Bounding an observable with 2-RDM conditions: 8 electrons in 7 orbitals of borinic acid with its B–O bond stretched to 2.25 Å

Borinic acid (BH₃O, SMILES BO), with its B–O bond stretched from 1.33 to 2.25 Å. Bond lengths in Å: B–H3 1.17. We keep 8 electrons in 7 localized RHF/6-31G orbitals, and freeze the other 8. Filled in the mean field: 1 = sp(O), 2 = σ(B–H3), 3 = σ(B–O), 4 = p(O). Empty: 5 = p(B), 6 = σ*(B–O), 7 = σ*(B–H3).

H = Σ h_pq E_pq + ½ Σ (pq|rs)(E_pq E_rs − δ_qr E_ps), where E_pq = a_p†a_q + b_p†b_q, and a and b annihilate up and down electrons. Our bounds are for this finite model, defined by these rounded integrals, with h_pq = h_qp, (pq|rs) = (qp|rs) = (rs|pq) and all others zero. Repulsion integrals under 10 were replaced by their mean field. All energies are in millihartree.
h11 = −4436, h22 = −2577, h33 = −3844, h44 = −3979, h55 = −2210, h66 = −2886, h77 = −1783, h12 = −12, h13 = −313, h16 = 64, h17 = 41, h23 = −44, h26 = −139, h27 = −123, h36 = 683, h37 = 32, h45 = 213, h67 = −183
(11|11) = 881, (11|22) = 195, (11|33) = 565, (11|44) = 709, (11|55) = 222, (11|66) = 401, (11|77) = 199, (22|22) = 638, (22|33) = 251, (22|44) = 195, (22|55) = 414, (22|66) = 361, (22|77) = 597, (33|33) = 628, (33|44) = 579, (33|55) = 296, (33|66) = 464, (33|77) = 261, (44|44) = 743, (44|55) = 230, (44|66) = 399, (44|77) = 201, (55|55) = 477, (55|66) = 396, (55|77) = 410, (66|66) = 479, (66|77) = 366, (77|77) = 603
(13|13) = 53, (14|14) = 107, (16|16) = 32, (25|25) = 39, (26|26) = 27, (27|27) = 144, (34|34) = 43, (36|36) = 140, (45|45) = 12, (46|46) = 13, (56|56) = 27, (57|57) = 30, (67|67) = 25
(11|16) = 16, (11|17) = −17, (11|26) = 22, (11|27) = 21, (11|36) = −190, (11|37) = −13, (11|45) = −65, (11|67) = 26, (22|13) = 11, (22|16) = −15, (22|27) = −46, (22|36) = 75, (22|37) = 26, (22|45) = 21, (33|13) = 55, (33|16) = −32, (33|23) = 11, (33|26) = 26, (33|27) = 40, (33|36) = −135, (33|37) = −15, (33|45) = −36, (33|67) = 21, (44|13) = 26, (44|17) = −12, (44|26) = 21, (44|27) = 23, (44|36) = −182, (44|37) = −15, (44|45) = −68, (44|67) = 22, (55|13) = 11, (55|16) = −19, (55|27) = 75, (55|36) = 78, (55|45) = 23, (66|13) = 27, (66|16) = −25, (66|23) = 12, (66|26) = 20, (66|27) = 68, (66|67) = 10, (77|13) = 11, (77|16) = −16, (77|27) = −65, (77|36) = 75, (77|37) = 24, (77|45) = 20
(13|16) = −38, (13|36) = −15, (14|15) = −15, (14|34) = 32, (23|26) = 11, (23|27) = 13, (25|56) = 12, (25|57) = 31, (26|67) = 21, (27|36) = 21, (34|46) = −20, (35|56) = 14, (36|37) = 11, (36|45) = 33, (37|67) = 10, (56|57) = 10

We want two-sided bounds on A = E76, the one-electron density matrix element between σ*(B–O) and σ*(B–H3), in the lowest singlet. Which conditions matter for it? The variational 2-RDM (two-electron reduced density matrix) lower bound, or bootstrap, is a semidefinite program. Its unknowns are the one- and two-body moments (expectation values), and it minimizes ⟨H⟩ under conditions that the true state meets. The moments that it finds, the minimizer, need not be those of any state. They can be taken real, and averaged over spin rotations and the changes of orbitals' signs that leave H unchanged. We start with the sum rules ⟨N⟩ = 8, ⟨E_pq N⟩ = 8⟨E_pq⟩ and ⟨S²⟩ = 0, and with ⟨O†O⟩ ≥ 0 for every O that removes two electrons (the P condition), adds two (Q) or moves one (G). To bound A, we minimize ⟨A⟩ or ⟨−A⟩ instead, with the ceiling ⟨H⟩ ≤ −17262.50, which is just above the energy of the trial state. At each step we try further conditions, going on to larger ones, up to a limit, if none gains much. We shortlist them by their results, and from that list keep the cheapest that narrows the range at least nine tenths as much as the best. Tables also give the gain in the energy bound.

For orbital 1, say, α1 = a1†a1, β1 = b1†b1, α1′ = 1 − α1, n1 = E11, m1 = 2 − n1, S1 is its spin, and z1 and d1 project on zero and double occupation. A configuration lists the number of electrons in each orbital. We compare with a trial state, here the lowest singlet eigenvector, at −17262.510. Its main configurations, with their weights rounded down, are 2222000 92.0%, 2202020 3.2%, 2211110 1.2%, 2221100 0.94%, 2022002 0.68%, 2212010 0.56%. Numbers are computed in floating point unless they are called proved. Proved bounds are rounded outwards. Unproved energies and gains can be off by 1 in their last digit, as we round them so that they add up. Working uses the printed numbers, an expectation value given without working uses the unrounded moments, and a 0 may be a small number rounded.

The trial state has ⟨A⟩ = 0.0113. Adding λA to H, made Hermitian, would change its energy by λ⟨A⟩ − ½χλ² to second order, with χ = 0.0615 per hartree. So actual states with a small extra energy g can shift ⟨A⟩ by about √(2χg). P, Q and G bound the energy by −17264.894, which is g = 2.394 below the ceiling, and that suggests a range of ±0.0172. Diagonalizing H + λA for all λ shows that actual singlet states within that g shift it by −0.0162 and +0.0192 at most.

Step 1. The range is −0.0056 to 0.0315, a width of 0.0371. We always look at the end that is further from the trial state's value. Here that is the upper end, the minimizer of ⟨−A⟩. We show a few of the moments, rounded, in units of 10⁻⁴. We mostly pick ones that differ a lot from the trial state's, or that A or a test below depends on.
moment | meaning | trial state | minimizer
d5 | p(B) doubly occupied | 18 | 52
m3 | holes in σ(B–O) | 924 | 1247
n6 | electrons in σ*(B–O) | 1003 | 1331
z2 | σ(B–H3) empty | 90 | 114
E63 | an electron from σ(B–O) to σ*(B–O) | 588 | 661
E76 | an electron from σ*(B–O) to σ*(B–H3) | 113 | 315
E76m3 | an electron from σ*(B–O) to σ*(B–H3), times holes in σ(B–O) | 174 | 448
Against the trial state, the minimizer changes the terms of H that move no electrons by +28.53. Among the others, it saves most on moving an electron from σ(B–O) to σ*(B–O) (−7.57), then an electron from sp(O) to σ(B–O) (−5.48), then a pair from σ(B–O) to σ*(B–O) (−4.29).
With K = n5 + n6 + n7 electrons excited, ⟨K(K − 1)⟩/⟨K⟩ would be 1 for double excitations alone. It is 0.95 in the trial state and 1.22 in the minimizer, whose excitations come in larger bunches.

In the first two steps we search separately for broken equations ⟨[H, E_pq]⟩ = 0, and may reserve a numbered test for one of them, even if other kinds of test promise more. To find the other numbered tests, we scan thousands of simple inequalities at the minimizer, and pick a few that it breaks, favouring short ones with a large estimated gain.

(1) An eigenstate's energy doesn't change to first order when σ*(B–H3) is rotated into σ*(B–O), so ⟨[H, E67]⟩ = 0. We write out the commutator's largest terms, with the moments as plain numbers, and add the others last.
⟨[H, E67]⟩ = ⟨−437 E76 + 140 E63E73 − 203 E76m3 + 56 n6 − 11 E63² + 140 E73E36 + 15.5 m3n6 + …⟩ = −437(0.0315) + 140(−0.0741) − 203(0.0448) + 56(0.1331) − 11(−0.3706) + 140(0.029) + 15.5(0.2109) + 2.85 ≈ −11.52, which is impossible.

Erdahl's T2 condition is ⟨O†O + OO†⟩ ≥ 0 for any sum O of products of a creator followed by two annihilators. The three-body terms cancel.
(2) This tests the amplitude for moving an electron from σ(B–H3) to σ*(B–H3) with the T2 operators u = b2†a2a7 and v = b5†a2a5, writing (u,v) for ⟨u†v + vu†⟩.
(u,u) = ⟨α2β2′α7 + α2′β2α7′⟩ = ⟨α2′ − α2′β2′ − α2′α7 + β2′α7⟩ = 116 − 114 − 95 + 95 = 2
(v,v) = ⟨α2α5β5′ + α2′α5′β5⟩ = ⟨α5 − α2′α5 + α2′β5 − α5β5⟩ = 191 − 59 + 57 − 52 = 137
(u,v) = ⟨−a7†b5†b2a5⟩ = 30
For O = 6u − v, (O,O) = 36(2) + 137 − 12(30) = −151, which is impossible. The trial state gives 132.

(3) X = β4′ + α5 − β5 takes integer values, so X(X − 1) ≥ 0.
⟨½X(X − 1)⟩ = ⟨β5 + β4′α5 − β4′β5 − α5β5⟩ = 191 + 25 − 175 − 52 = −11, which is impossible. The trial state gives 0.6.

T1 is like T2, but for products of three annihilators. Braces limit O to some orbitals. Doublet or quartet limits O to that spin. We can ask that a few orbitals have a positive reduced density matrix, with only the electron numbers and spins that the other orbitals can complete. Its higher moments are new unknowns, shared with any other condition on those orbitals. The Brillouin conditions are ⟨[H, E_pq]⟩ = 0, which holds in any eigenstate.
A condition's cost is its number of Lagrange multipliers: one for an equation or inequality, and r(r + 1)/2 for each spin block with r rows, which makes 3724 for P, Q and G.
To search for good orbitals for a type of condition, we estimate the gains of many choices for the end that we look at, solve with up to three of the most promising, and list the best for that end. Other candidates may just take the orbitals of a numbered test. In all we solve with 12 conditions, and list 9.
condition | cost | energy gain | least ⟨A⟩ | greatest ⟨A⟩ | width
(3) alone | 1 | 0.015 | −0.0056 | 0.0314 | 0.0370
(1) alone | 1 | 0.000 | −0.0022 | 0.0270 | 0.0292
Brillouin conditions | 21 | 0.000 | −0.0014 | 0.0260 | 0.0274
(3) for every choice of orbitals | 42 | 0.021 | −0.0056 | 0.0314 | 0.0370
density matrix of {2,5,7} | 105 | 0.326 | −0.0046 | 0.0298 | 0.0344
T1 on {2,5,6,7} | 220 | 0.651 | −0.0029 | 0.0288 | 0.0317
T2 on {2,5,7} | 423 | 0.133 | −0.0054 | 0.0305 | 0.0359
quartet T1 | 630 | 0.116 | −0.0048 | 0.0311 | 0.0359
density matrix of {2,5,6,7} | 902 | 1.700 | 0.0028 | 0.0222 | 0.0194
The Brillouin conditions close 0% of the energy gap, but 26% of the range. We keep the density matrix of {2,5,6,7}.

Step 2. We look at the upper end, the minimizer of ⟨−A⟩. The unit is now 10⁻⁵.
moment | meaning | trial state | minimizer
m3 | holes in σ(B–O) | 9240 | 10800
n6 | electrons in σ*(B–O) | 10026 | 11606
m4n5 | holes in p(O) times electrons in p(B) | 2608 | 2931
E63 | an electron from σ(B–O) to σ*(B–O) | 5885 | 6523
E76 | an electron from σ*(B–O) to σ*(B–H3) | 1126 | 2220

(4) This tests the amplitude for moving an electron from σ(B–H3) to σ(B–O) with the T1 operators u = a2a4a5, v = a4a5a7 and w = a3a4a5.
(u,u) = ⟨α2α4α5 + α2′α4′α5′⟩ = ⟨α5 + α2′α4′ − α2′α5 − α4′α5⟩ = 1562 + 59 − 233 − 1394 = −6, which is already impossible
(v,v) = ⟨α4α5α7 + α4′α5′α7′⟩ = ⟨α4′ − α4′α5 − α4′α7 + α5α7⟩ = 1395 − 1394 − 48 + 66 = 19
(w,w) = ⟨α3α4α5 + α3′α4′α5′⟩ = ⟨α5 + α3′α4′ − α3′α5 − α4′α5⟩ = 1562 + 455 − 485 − 1394 = 138
(u,v) = ⟨−a7†a2α4′ + a7†a2α5⟩ = −40 + 40 = 0
(u,w) = ⟨−a3†a2α4′ + a3†a2α5⟩ = −61 + 99 = 38
(v,w) = ⟨−a7†a3α4′ + a7†a3α5⟩ = −(−109) + (−55) = 54
For O = 3u + 2v − w, (O,O) = 9(−6) + 4(19) + 138 + 12(0) − 6(38) − 4(54) = −284, which is impossible. The trial state gives 182.

Three sets in braces give the orbitals for each of O's three factors. A triangle inequality says that the probabilities of an occupation pattern on three spin orbitals and of its opposite have a nonnegative sum.
We solve with 15 conditions, and list 8.
condition | cost | energy gain | least ⟨A⟩ | greatest ⟨A⟩ | width
(4) alone | 1 | 0.018 | 0.0030 | 0.0221 | 0.0191
(4) with any coefficients | 6 | 0.018 | 0.0030 | 0.0221 | 0.0191
Brillouin conditions | 21 | 0.020 | 0.0050 | 0.0191 | 0.0141
density matrix of {2,3,7} | 105 | 0.073 | 0.0036 | 0.0218 | 0.0182
T2 on {2,7}†{3,7}{2,6,7} | 308 | 0.034 | 0.0032 | 0.0220 | 0.0188
T2 on {4,5,6} | 423 | 0.005 | 0.0029 | 0.0222 | 0.0193
all triangle inequalities | 728 | 0.009 | 0.0029 | 0.0222 | 0.0193
T1 on {2,5,6}{3,6,7}{1,2,5,6,7} | 1446 | 0.107 | 0.0036 | 0.0214 | 0.0178
We keep the Brillouin conditions.

Step 3. We look at the upper end, the minimizer of ⟨−A⟩.
moment | meaning | trial state | minimizer
m3 | holes in σ(B–O) | 9240 | 10947
n6 | electrons in σ*(B–O) | 10026 | 11950
m4n5 | holes in p(O) times electrons in p(B) | 2608 | 2987
E76 | an electron from σ*(B–O) to σ*(B–H3) | 1126 | 1911
E63² | a pair from σ(B–O) to σ*(B–O) | −33997 | −36657

(5) This tests the amplitude for moving an electron from σ(B–O) to σ*(B–H3) with the T1 operators u = a4a5b7, v = b2a4a5 and w = b3a4a5.
(u,u) = ⟨α4α5β7 + α4′α5′β7′⟩ = ⟨α4′ − α4′α5 − α4′β7 + α5β7⟩ = 1422 − 1420 − 45 + 70 = 27
(v,v) = ⟨β2α4α5 + β2′α4′α5′⟩ = ⟨α5 + β2′α4′ − β2′α5 − α4′α5⟩ = 1589 + 56 − 222 − 1420 = 3
(w,w) = ⟨β3α4α5 + β3′α4′α5′⟩ = ⟨α5 + β3′α4′ − β3′α5 − α4′α5⟩ = 1589 + 428 − 455 − 1420 = 142
(u,v) = ⟨−b7†b2α4′ + b7†b2α5⟩ = −(−60) + (−64) = −4
(u,w) = ⟨−b7†b3α4′ + b7†b3α5⟩ = −(−81) + (−2) = 79
(v,w) = ⟨−b3†b2α4′ + b3†b2α5⟩ = −23 + 42 = 19
For O = 4u + 3v − 2w, (O,O) = 16(27) + 9(3) + 4(142) + 24(−4) − 16(79) − 12(19) = −561, which is impossible. The trial state gives 691.

(6) X = α2′ + α4′ − α5 takes integer values, so X(X − 1) ≥ 0.
⟨½X(X − 1)⟩ = ⟨α5 + α2′α4′ − α2′α5 − α4′α5⟩ = 1589 + 60 − 240 − 1420 = −11, which is impossible. The trial state gives 4.

Three-positivity is ⟨O†O⟩ ≥ 0 for every O with terms of degree one and three, with the three-body moments as new unknowns.
We solve with 14 conditions, and list 7.
condition | cost | energy gain | least ⟨A⟩ | greatest ⟨A⟩ | width
(6) alone | 1 | 0.007 | 0.0051 | 0.0191 | 0.0140
T1 on {4}{5}{2,3,7} | 27 | 0.025 | 0.0052 | 0.0190 | 0.0138
density matrix of {2,4,5} | 105 | 0.016 | 0.0052 | 0.0191 | 0.0139
T1 on {2,3,6,7} | 220 | 0.043 | 0.0053 | 0.0189 | 0.0136
density matrix of {2,3,6,7} | 902 | 0.265 | 0.0066 | 0.0171 | 0.0105
three-positivity on {2,3,7} | 1094 | 0.069 | 0.0056 | 0.0189 | 0.0133
quartet T2 on {1,2,3,6,7} | 1275 | 0.147 | 0.0059 | 0.0180 | 0.0121
We keep the density matrix of {2,3,6,7}.

Step 4. We look at the upper end, the minimizer of ⟨−A⟩.
moment | meaning | trial state | minimizer
n6 | electrons in σ*(B–O) | 10026 | 11463
m4n5 | holes in p(O) times electrons in p(B) | 2608 | 2888
S4·S5 | spin correlation of p(O) and p(B) | −1804 | −1948
E76 | an electron from σ*(B–O) to σ*(B–H3) | 1126 | 1706
E63² | a pair from σ(B–O) to σ*(B–O) | −33997 | −36075

(7) This tests the amplitude for moving an electron from p(O) to p(B) with the T2 operators u = b4†a4a5, v = b5†a4a5 and w = b1†a2a4.
(u,u) = ⟨α4β4′α5 + α4′β4α5′⟩ = ⟨α4′ − α4′β4′ − α4′α5 + β4′α5⟩ = 1372 − 70 − 1371 + 73 = 4
(v,v) = ⟨α4α5β5′ + α4′α5′β5⟩ = ⟨α5 − α4′α5 + α4′β5 − α5β5⟩ = 1509 − 1371 + 73 − 202 = 9
(w,w) = ⟨β1′α2α4 + β1α2′α4′⟩ = ⟨β1′ − β1′α2′ − β1′α4′ + α2′α4′⟩ = 496 − 13 − 24 + 57 = 516
(u,v) = ⟨b5†b4α4′ − b5†b4α5⟩ = −253 − (−242) = −11
(u,w) = ⟨a5†b1†b4a2⟩ = −38
(v,w) = ⟨a2†b5†b1a5⟩ = 2
For O = 12u + 8v + w, (O,O) = 144(4) + 64(9) + 516 + 192(−11) + 24(−38) + 16(2) = −1324, which is impossible. The trial state gives 1304.

(8) This tests the amplitude for moving an electron from σ*(B–O) to σ*(B–H3) with the T1 operators u = a4a5a6 and v = a4a5a7.
(u,u) = ⟨α4α5α6 + α4′α5′α6′⟩ = ⟨α4′ − α4′α5 − α4′α6 + α5α6⟩ = 1372 − 1371 − 490 + 500 = 11
(v,v) = ⟨α4α5α7 + α4′α5′α7′⟩ = ⟨α4′ − α4′α5 − α4′α7 + α5α7⟩ = 1372 − 1371 − 33 + 33 = 1
(u,v) = ⟨−a7†a6α4′ + a7†a6α5⟩ = −68 + 55 = −13
For O = u + v, (O,O) = 11 + 1 + 2(−13) = −14, which is impossible. The trial state gives 16.1.

T2′ extends T2 by letting each of its two squares add its own single annihilators, on any of the same orbitals, to O.
We solve with 16 conditions, and list 10.
condition | cost | energy gain | least ⟨A⟩ | greatest ⟨A⟩ | width
(8) alone | 1 | 0.000 | 0.0066 | 0.0171 | 0.0105
T2 on {1,4,5}†{4}{2,5} | 99 | 0.002 | 0.0066 | 0.0170 | 0.0104
T1 on {4,5,6,7} | 220 | 0.003 | 0.0066 | 0.0170 | 0.0104
quartet T2 on {2,3,4,5} | 300 | 0.010 | 0.0066 | 0.0170 | 0.0104
T1 on {2,3,4,5,6} | 875 | 0.030 | 0.0067 | 0.0168 | 0.0101
density matrix of {2,4,5,6} | 902 | 0.048 | 0.0068 | 0.0166 | 0.0098
T2 on {1,2,4,5} | 2380 | 0.004 | 0.0066 | 0.0170 | 0.0104
T1 on {4,5,6,7}{2,3,4,5,7}{2,3,5,6,7} | 2556 | 0.045 | 0.0068 | 0.0167 | 0.0099
T2′ on {1,2,3,4,5,6}†{4,5,6}{5,6,7} | 5517 | 0.028 | 0.0067 | 0.0169 | 0.0102
all of T1 | 6958 | 0.072 | 0.0070 | 0.0164 | 0.0094
We keep all of T1.

For comparison, we add whole conditions to P, Q and G in place of ours.
condition | cost | energy gap | width | width with the Brillouin conditions too
all of T1 | 6958 | 0.825 | 0.0210 | 0.0150
all of T2′ | 74781 | 0.066 | 0.0061 | 0.0044

For the conditions that we kept, the Lagrange multipliers write A and −A as constants plus terms with nonnegative expectation values (sum-of-squares certificates, too long to print). Rounding them and the trial state, checking in exact arithmetic and rounding the result outwards proves 0.0069 ≤ ⟨A⟩ ≤ 0.0165.